The occupation of π₇ in diketopyrrolopyrrole from density matrices under an energy cap

Diketopyrrolopyrrole, C₆H₄N₂O₂, has the SMILES O=C1NC=C2C(=O)NC=C12, whose order numbers its heavy atoms. It is held planar, with these (y, z) in Å and their images under (y, z) → (−y, −z): O1 (0.76, 2.88), C2 (0.17, 1.82), N3 (−1.26, 1.70), C4 (−1.69, 0.39), C5 (−0.59, −0.42). Hydrogens lie on the outer bisectors, with N–H = 1.01 Å and C–H = 1.09 Å. Ĥ is the Coulomb Hamiltonian of 8 of its 12 valence π electrons (62 electrons in all are frozen) in 8 orbitals: π₃² π₄² π₅² π₆² of Hartree–Fock (RHF) in 6-31G, and the 4 virtual π combinations closest to the STO-3G space. Its rounded integrals define a finite-basis problem, not the continuum one. Energies are in mEh, with totals counted from E(RHF) = −487.926 Eh. The Fock levels are π₃ −499, π₄ −488 (28% each on O1 and O7), π₅ −396 (25% each on C10 and C5), π₆ −301 (17% each on C10 and C5), π₇ 98 (25% each on C4 and C9), π₈ 215 (17% each on C2 and C6), π₉ 333 (20% each on C2 and C6) and π₁₀ 386 (26% each on C10 and C5). Percentages are uncertified weights of orbitals on atoms and, below, of vectors in excitations i → a of the RHF determinant (only the largest are listed).

ψ is the lowest of 900 ¹Ag states (in C₂h), and A is the occupation of π₇, the number of electrons in that orbital. Operators are projected on these states. Enclose ⟨A⟩ in ψ by semidefinite programs over the 580 elements of the one- and two-electron density matrices, given the electron number N, the spin S and an upper bound U on the energy. Bounds are rounded outwards. Widths are taken from the printed bounds; other table entries, intermediate steps and diagnostics use unrounded values.

The one-electron matrix of A has the rounded eigenvalues 0 (×7), 1. Filling the unrounded ones from either end with 4 pairs gives A₋ = 0 ≤ A ≤ A₊ = 2. Every state has ⟨O†O⟩ ≥ 0 for O ~ aa (D), a†a† (Q) and a†a (G), and ⟨O†O + OO†⟩ ≥ 0 for aaa (T1) and a†aa (T2). For O ~ a†a that keep its spin and spatial symmetry, the eigenstate ψ also obeys 12 Brillouin equations ⟨[Ĥ, O]⟩ = 0 (B) and, being the lowest, stability, ⟨[O†, [Ĥ, O]]⟩ ≥ 0 (St). So ⟨A⟩ lies between the extremes of A over all density matrices that pass these tests and have ⟨Ĥ⟩ ≤ U; no gap is needed. With U = −65.44, from full CI, verified dual solutions give these intervals, whose widths are in units of 0.0864, the distance from RHF's 0 to the uncertified true 0.0864:
conditions | largest block | seconds | energy ≥ | ⟨A⟩ | width
D and occupations ≤ 2 | 20 | 0.25 | −1849 | [A₋, A₊] | 23
DQ | 20 | 0.41 | −666 | [A₋, 1.86] | 22
DQG | 32 | 0.74 | −84 | [0.01, 0.35] | 3.9
DQG + B | 32 | 0.80 | −84 | [0.01, 0.35] | 3.9
DQG + T1 + T2 | 256 | 26 | −65.98 | [0.065, 0.116] | 0.59
DQG + T1 + T2 + B | 256 | 26 | −65.98 | [0.065, 0.116] | 0.59

B removes under 3% of the DQG width. It cannot raise the energy bound, since the relaxed set is closed under orbital rotations. T1 and T2 take the distance from that bound to U from 18.56 to 0.54, for which a square-root law predicts a width of 0.34×√(0.54/18.56) ≈ 0.058; it is 0.051. Keeping occupations between 0 and 2, DQG + B gives [0.00, 0.50] without D, [0.00, 0.43] without Q and [A₋, 1.86] without G.

On states of this N and S, with the squares O†O sorted by O's spin, the DQG certificates read, with rounded multipliers, A − 0.01 ⪰ 0.00106(U − Ĥ) + squares, whose mean in ψ includes 36% from singlet G, 31% from triplet G and 16% from singlet D; and 0.35 − A ⪰ 0.00865(U − Ĥ) + squares, whose mean in ψ includes 39% from singlet G, 19% from triplet G and 19% from singlet D. DQG's extreme one-electron density matrices (uncertified) differ most in:
element | of A | at the minimum | in ψ | at the maximum
π₇ | 1 | 0.013 | 0.086 | 0.349
π₆ | 0 | 1.964 | 1.911 | 1.683
π₄–π₇ | 0 | 0.009 | 0.039 | 0.101
π₄ | 0 | 1.981 | 1.962 | 1.930
The minimum has |⟨[Ĥ, O]⟩| = 17 for the rotation of π₄ into π₇, and a violated doublet T2 condition, led by a†(π₇) a(π₁₀) a(π₆). The maximum has |⟨[Ĥ, O]⟩| = 23 for the rotation of π₄ into π₇, and a violated doublet T2 condition, led by a†(π₅) a(π₃) a(π₇).

Looser caps give these intervals, beside the extremes over genuine states under the same cap:
cap U | all ¹Ag states (uncertified) | DQG | DQG + B | DQG + B + St
none | – | [A₋, A₊] | [A₋, A₊] | [A₋, A₊]
0 (RHF) | [0.00, 0.63] | [A₋, 0.81] | [A₋, 0.80] | [A₋, 0.80]
−61.2 (CISD) | [0.03, 0.17] | [0.00, 0.39] | [0.00, 0.39] | [0.00, 0.39]
−65.44 (full CI) | [0.0833, 0.0896] | [0.01, 0.35] | [0.01, 0.35] | [0.01, 0.35]